A Delsarte–Yudin test of the axes through an eigenspace embedding of the folded 9-cube as a ground state of 1/r⁴ on ℝP⁸³

N = 256 undirected axes in ℝ⁸⁴ act as classical particles. Two at an angle θ have the distance r = sin θ. The energy E sums 1/r⁴ over all 32640 pairs, and E₀ is its minimum. The candidate is the axes through the vertices of the folded 9-cube, which is distance-regular with intersection array {9, 8, 7, 6; 1, 2, 3, 4}, projected on the eigenspace −3 of its adjacency matrix and normalized.

Bounds are rounded outwards (lower ones down, upper ones up). Unlike other decimals, differences from a bound (also as percentages) use its printed value.

A vertex has 9, 36, 84, 126 others at graph distances 1, 2, 3, 4. The eigenvalue equation for the inner products t_i at distance i reads 9t₁ = −3, 1 + 8t₂ = −3t₁, 2t₁ + 7t₃ = −3t₂, 3t₂ + 6t₄ = −3t₃, so they are −1/3, 0, 2/21, −1/21. Their squares sum to 64/21 over all vertices, which confirms the dimension 256/(64/21) = 84. For axes these inner products are squared.

With t = cos²θ, a pair has f(t) = 1/(1 − t)². The zonal polynomials of ℝP⁸³ are P₁ = (84t − 1)/83, P₂ = (7568t² − 516t + 3)/7055, P₃ = (48576t³ − 7920t² + 264t − 1)/40919, … Decimals are calculated from unrounded values, and then rounded.
t | partners n | f | P₁ | P₂ | P₃
0 | 36 | 1 | −1/83 | 3/7055 | −1/40919
1/441 | 126 | 194481/193600 | −17/1743 | 0.00026490 | −1.0790×10⁻⁵
4/441 | 84 | 194481/190969 | −5/1743 | −0.00014992 | 1.9043×10⁻⁵
1/9 | 9 | 81/64 | 25/249 | 3167/571455 | −683/9943317
So E/N = ½ Σ n f = 129.7544. The candidate's structure factors S_k = 1 + Σ n P_k are S₁ = 0, S₂ = 1.0860, S₃ = 0.99874, so it's a 1-design. Any configuration's S_k are sums of squares, and for h = Σ c_k P_k,
2E/N = 256c₀ − h(1) + Σ n (f − h) + Σ_(k≥1) c_k S_k.
A bound needs h ≤ f and c₁, c₂, … ≥ 0.

Interpolating f at its own 0, 1/441, 1/441, 4/441, 4/441, 1/9, 1/9 gives Newton coefficients 1, 388521/193600, 3.018218, 4.0688694, 5.1385019, 7.0755803, 9.4166392, and h = 1.0251602 + 2.2040918 P₁ + 3.5440464 P₂ + 5.0436706 P₃ + 6.5736312 P₄ + 7.2046215 P₅ + 4.6405331 P₆. It proves E₀/N ≥ 116.10, and misses the candidate by (c₂S₂ + c₃S₃ + c₄S₄ + c₅S₅ + c₆S₆)/2 ≈ 13.7.

With S₁ = 0 the 255 partners have the mean t = 43/5355, so Jensen's inequality suggests a tangent nearby. At t = 1/100, f = 10000/9801 and f′ = 2.0612203, so the tangent is h = 1.0242302 + 2.036682 P₁. The slack f − h = (10000/970299)(t − 1/100)²(299 − 200t)/(1 − t)² is nonnegative on [0, 1). Hence E₀/N ≥ (256c₀ − h(1))/2 ≈ (256 × 1.0242302 − 10000/3267)/2, and
129.571 ≤ E₀/N ≤ 129.755.

These bounds differ by 0.184, which is 19% of the 0.954 saved over random positions. Of the slack, 3.0% comes from t = 0, 6.3% from t = 1/441, 0.1% from t = 4/441 and 90.6% from t = 1/9.